Heat-bath dynamics of the paths of a 4-state Markov chain

A doubly infinite sequence of the letters a, b, c, d is a stationary Markov chain, whose transition matrix is [[1,1,1,0], [1,0,1,1], [1,1,0,1], [1,1,0,1]]/3. At rate 1 each site is redrawn given all the others. Bound the generator's gap Δ in equilibrium.

All bounds are rounded outwards (lower ones down, upper ones up). The percentage width comes from the printed bounds, as does the percentage after “at least”, which is rounded down.

Minus the generator is H = Σhᵢ, with projectors hᵢ = 1 − (conditional average over site i). In each context, with a dot for that site, the odds of a:b:c:d are
1:1:1:0 in a·a
1:0:1:0 in a·b
1:1:0:0 in a·c c·c d·c
0:1:1:0 in a·d
1:0:1:1 in b·a b·b
0:0:1:1 in b·d
1:1:0:1 in c·a d·a
1:0:0:1 in c·b d·b
0:1:0:1 in c·d d·d
Elsewhere its value is forced.
The moves connect all fillings of 2 or more sites, so only constants are invariant.

Path coupling gives Δ ≥ κ if a one-site difference between two copies always heals faster, by κ, than it spreads. The same update rule extends to forbidden configurations, so the copies may pass through those. The difference heals at rate 1, and spreads at the total variation by which it shifts a neighbour's law. When the site beyond is a, b, c, d, that is:
difference | left | right | worst total
a/b | 1/3, 0, 1/3, 1/3 | 1/3, 1/3, 1/2, 1/2 | 5/6
a/c | 1/3, 2/3, 1/3, 1/3 | 1/3, 1/2, 0, 1/2 | 7/6
a/d | 1/3, 1/3, 1/3, 1/3 | 1/3, 1/2, 0, 1/2 | 5/6
b/c | 1/2, 2/3, 1/2, 1/2 | 1/3, 1/3, 1/2, 1/2 | 7/6
b/d | 1/2, 1/3, 1/2, 1/2 | 1/3, 1/3, 1/2, 1/2 | 1
c/d | 1/2, 1, 1/2, 1/2 | 0, 0, 0, 0 | 1
So κ = 1 − 7/6 = −1/6, which fails.

H² is H plus anticommutators, and only nearby ones can be negative. They obey {hᵢ,hⱼ} ≥ −c(hᵢ + hⱼ), with c the largest canonical correlation below 1 between the two sites, given the rest. The leading cases, one for each nonzero value:
context | joint weights | c²
a··a | [[1,1,1,0], [1,0,1,1], [1,1,0,1], [0,0,0,0]] | 1/6
a··b | [[1,0,1,0], [1,0,1,1], [1,0,0,1], [0,0,0,0]] | (36x − 1)(4x − 1) = 0, x = 1/4
b··a | [[1,1,1,0], [0,0,0,0], [1,1,0,1], [1,1,0,1]] | 1/3
b··b | [[1,0,1,0], [0,0,0,0], [1,0,0,1], [1,0,0,1]] | 1/2
So c ≤ 0.708: H² ≥ (1 − 2c)H has coefficient −0.416 and fails.

The transfer matrix on a, b, c, d is [[1,1,1,0], [1,0,1,1], [1,1,0,1], [1,1,0,1]]/3. From (3x + 1)x²(x − 1) = 0 its top eigenvalue is 1, with left vector (12, 9, 7, 8) and right (1, 1, 1, 1). So P(aa) = 1/9, P(ab) = 1/9, P(ac) = 1/9, P(ba) = 1/12, P(bc) = 1/12, P(bd) = 1/12, P(ca) = 7/108, P(cb) = 7/108, P(cd) = 7/108, P(da) = 2/27, P(db) = 2/27, P(dd) = 2/27.

Upper bounds. A test function Σₓe^(ikx)uₓ gives Δ ≤ f/S, its Dirichlet form over its variance, per site. Below, [w] is 1 where the string w occurs and 0 elsewhere. For u = [b] − [c] at k = π, f sums probability × rate × |change|² over one direction of each move that contributes: (b→a)a 1/12 × 1/3 × 1; (b→a)c 1/12 × 1/2 × 1; (c→a)a 7/108 × 1/3 × 1; a(c→a)b 1/27 × 1/2 × 1; a(c→b)a 1/27 × 1/3 × 4; a(c→b)d 1/27 × 1/2 × 4; b(c→a)b 1/36 × 1/3 × 1; b(d→c)a 1/36 × 1/3 × 1; b(d→c)b 1/36 × 1/3 × 1; b(d→c)d 1/36 × 1/2 × 1; c(d→b)a 7/324 × 1/3 × 1; c(d→b)d 7/324 × 1/2 × 1; d(d→b)a 2/81 × 1/3 × 1; d(d→b)d 2/81 × 1/2 × 1. S is the Fourier sum of the covariances at all distances. The best few distinct bounds from each length of string, with k the best multiple of π/2 or π/3 for each u:
u | mean | covariance at distance 0, 1, … | k | S | f | Δ ≤
[b] | 1/4 | 3/16, −1/16, 1/48 | π | 3/8 | 5/36 | 10/27
[c] | 7/36 | 203/1296, −49/1296, 7/1296 | π | 161/648 | 73/648 | 73/161
[b] − [c] | 1/18 | 143/324, −49/324, 17/324 | π | 73/81 | 203/648 | 203/584
[b] − [d] | 1/36 | 611/1296, −109/1296, 35/1296 | π | 467/648 | 223/648 | 223/467
[ac] | 1/9 | 8/81, −1/81, 0 | π | 10/81 | 67/648 | 67/80
[cb] | 7/108 | 707/11664, −49/11664, 35/11664 | π | 469/5832 | 71/972 | 426/469
Optimizing u on 2, 3, 4, 5 sites (8, 24, 72, 216 parameters, 0.2 s) gives Δ ≤ 0.335, 0.3225, 0.32178, 0.32171 at k = π.

Lower bounds. Let εₘ be the least nonzero level of m consecutive terms with the worst fixed boundary. Terms more than 1 apart commute, so their products are ≥ 0, and ‖h‖ ≤ 1. Squaring the block and adding its translates, as Knabe did, then gives Δ ≥ (mεₘ − 1)/(m − 1). Gosset and Mozgunov's weights j(m + 1 − j) on the terms give (35/32)(ε₅ − 1/7) at m = 5. A semidefinite program also finds a γ for which H² − γH splits into positive m-term pieces and positive distant products, so Δ ≥ γ.
m | largest matrix | εₘ ≥ | that boundary | Knabe | Gosset–Mozgunov | unknowns in the program | γ | seconds
2 | 9 | 0.2928 | b…b | none | none | 25 | 0.0927 | 0.05
3 | 27 | 0.3285 | b…d | none | 0.0395 | 327 | 0.301 | 0.1
4 | 81 | 0.3496 | b…b | 0.1328 | 0.178 | 3261 | 0.32113 | 9
5 | 243 | 0.3481 | a…d | 0.185 | 0.224 | – | not run | 0.2

So 0.32113 ≤ Δ ≤ 0.32171, a width of 0.18% of the upper bound. The level ε₅ exceeds Δ by at least 8.2%.